The vertical singlet–triplet gap of HPN⁻, by partitioning

HPN⁻ lies in the yz plane, with z pointing from P to N and H on the +y side. It has P–H = 1.63 Å, P–N = 1.55 Å and ∠HPN = 113°. Ĥ is the Coulomb Hamiltonian of 12 electrons (12 more are frozen) in 9 orbitals: 6a′² 7a′² 8a′² 9a′² 2a″² 10a′² of Hartree–Fock (RHF) in aug-cc-pVDZ, and the 3 virtual combinations closest to the STO-3G space. Its rounded integrals define a finite-basis problem, not the continuum one. Energies are in mEh, with totals counted from E(RHF) = −395.703 Eh. The Fock levels are 6a′ −853 (66% on N), 7a′ −458 (56% on P), 8a′ −272 (51% on N), 9a′ −213 (60% on N), 2a″ −161 (57% on P), 10a′ −92 (50% on N), 3a″ 424 (56% on N), 11a′ 574 (58% on P) and 12a′ 808 (62% on P). Percentages are uncertified weights of orbitals on atoms and, below, of vectors in excitations i → a of the RHF determinant (only the largest are listed). The active orbitals are then relaxed to minimize the mean energy of the two states below (CASSCF), and keep their names.

Bound G = E(triplet) − E(singlet) between the lowest states of each spin in these orbitals (labels in Cs), from growing sets of perturbatively selected configurations. Bounds are rounded outwards. Widths are taken from the printed bounds; other table entries, intermediate steps and diagnostics use unrounded values.

As an exception, the bounds on G come from the printed bounds on the two energies. The Ritz bound U is rounded up.

Each set starts from the heaviest configuration in its spin's lowest state, as found by an untimed diagonalization. The kept configurations give a Ritz bound U, with residual r. Replacing Ĥ's block among the others by anything smaller gives a lower bound, as a small Schur complement. Two choices are a flat floor q, and a scaled diagonal U + κ(D − U), with D each configuration's mean energy. The best q and κ are found from that whole block, and proved by Cholesky factorizations. For small r, the scaled bound is usually about U − e₂/κ, where e₂ = Σr²/(D − U) is the second-order correction.

The singlet (1316 ¹A′ states) starts from RHF's occupations. Its largest second-order terms are 32.3 (2a″² → 3a″²), 21.9 (2a″ 10a′ → 3a″ 11a′) and 14.2 (9a′ 2a″ → 3a″ 11a′). With a residual norm of 398.54 and q = 107, the flat bound is 57.73 − √(49.27² + 398.54²) ≈ −343.9.
kept | ms | U | ‖r‖ | q | flat bound | e₂ | κ | scaled bound | state that limits κ
1 | 650 | 8.5 | 399 | 107 | −343.9 | 177 | 0.29 | −271.0 | 74% 10a′² → 3a″²
6 | 620 | −37.2 | 307 | 108 | −294.8 | 75.8 | 0.37 | −197.1 | 69% 10a′² → 3a″²
24 | 670 | −66.9 | 239 | 192 | −219.5 | 38.0 | 0.48 | −141.5 | 35% 2a″ → 3a″
87 | 600 | −96.4 | 126 | 227 | −176.2 | 8.09 | 0.55 | −113.4 | 61% 9a′ 10a′ → 3a″²
242 | 630 | −102.2 | 62.6 | 274 | −117.0 | 1.69 | 0.66 | −105.1 | 60% 9a′ 10a′ → 3a″²
593 | 1300 | −103.64 | 25.5 | 858 | −104.39 | 0.247 | 0.73 | −104.00 | 13% 7a′² 10a′² → 3a″² 11a′ 12a′
With 242 kept, the scaled bound is 1.2 under the uncertified −103.894, and the flat one 13.

The triplet (1722 ³A″ states) starts from 10a′ → 3a″. Left outside is a state that is 88% 9a′ → 3a″, too low for a useful κ. With a residual norm of 375.87 and q = 56, the flat bound is 63.07 − √(7.07² + 375.87²) ≈ −312.9.
kept | ms | U | ‖r‖ | q | flat bound | e₂ | κ | scaled bound | state that limits κ
1 | 650 | 70.2 | 376 | 56 | −312.9 | – | – | – | 88% 9a′ → 3a″
7 | 1400 | 28.4 | 305 | 247 | −212.4 | 86.8 | 0.46 | −138.3 | 41% 7a′ → 3a″
28 | 1300 | 2.2 | 249 | 299 | −146.0 | 44.4 | 0.52 | −77.9 | 58% 7a′ → 3a″
107 | 1200 | −24.1 | 149 | 312 | −92.1 | 14.6 | 0.56 | −51.7 | 65% 7a′ → 3a″
305 | 1400 | −36.0 | 81.1 | 466 | −52.0 | 3.19 | 0.67 | −41.2 | 30% 2a″ → 12a′
775 | 2500 | −38.82 | 28.5 | 492 | −40.59 | 0.320 | 0.73 | −39.29 | 40% 2a″ → 12a′
With 305 kept, the scaled bound is 2.1 under the uncertified −39.148, and the flat one 13. Plain U − e₂ is no bound: with 107 kept it gives −38.7, above that −39.148. Ignoring the signs outside the kept 305, as Gershgorin's discs do, would cut κ from 0.67 to −0.79.

Factorizations show that no other symmetry of either spin in this space falls below its bound. Row by row, with the better lower bound, G lies in [−321.4, 341.2], [−101.1, 225.5], [−11.0, 143.7], [44.7, 89.3], [61.0, 69.1] and [64.35, 65.18]. The last is [1.751, 1.774] eV, with a width of 1.3% of the uncertified |G| = 64.75 mEh. In this space the singlet is lower, as row 4 is the first to show.

Varying ∠HPN, with new orbitals and about 45% kept:
∠HPN | singlet | energy | triplet | energy | G
90° | ¹A′, 89% RHF's occupations | [−85.10, −84.86] | ³A″, 89% 10a′ → 3a″ | [−33.79, −33.52] | [51.07, 51.58]
113° | ¹A′, 90% RHF's occupations | [−104.00, −103.64] | ³A″, 87% 10a′ → 3a″ | [−39.29, −38.82] | [64.35, 65.18]
130° | ¹A′, 90% RHF's occupations | [−93.25, −92.86] | ³A″, 87% 10a′ → 3a″ | [−31.75, −31.16] | [61.11, 62.09]
150° | ¹A′, 88% RHF's occupations | [−61.08, −60.59] | ³A″, 87% 10a′ → 3a″ | [−15.60, −15.02] | [44.99, 46.06]
170° | ¹A′, 87% RHF's occupations | [−16.45, −15.99] | ³A″, 87% 10a′ → 3a″ | [3.12, 3.59] | [19.11, 20.04]

So G is higher at 113° than at any other value shown.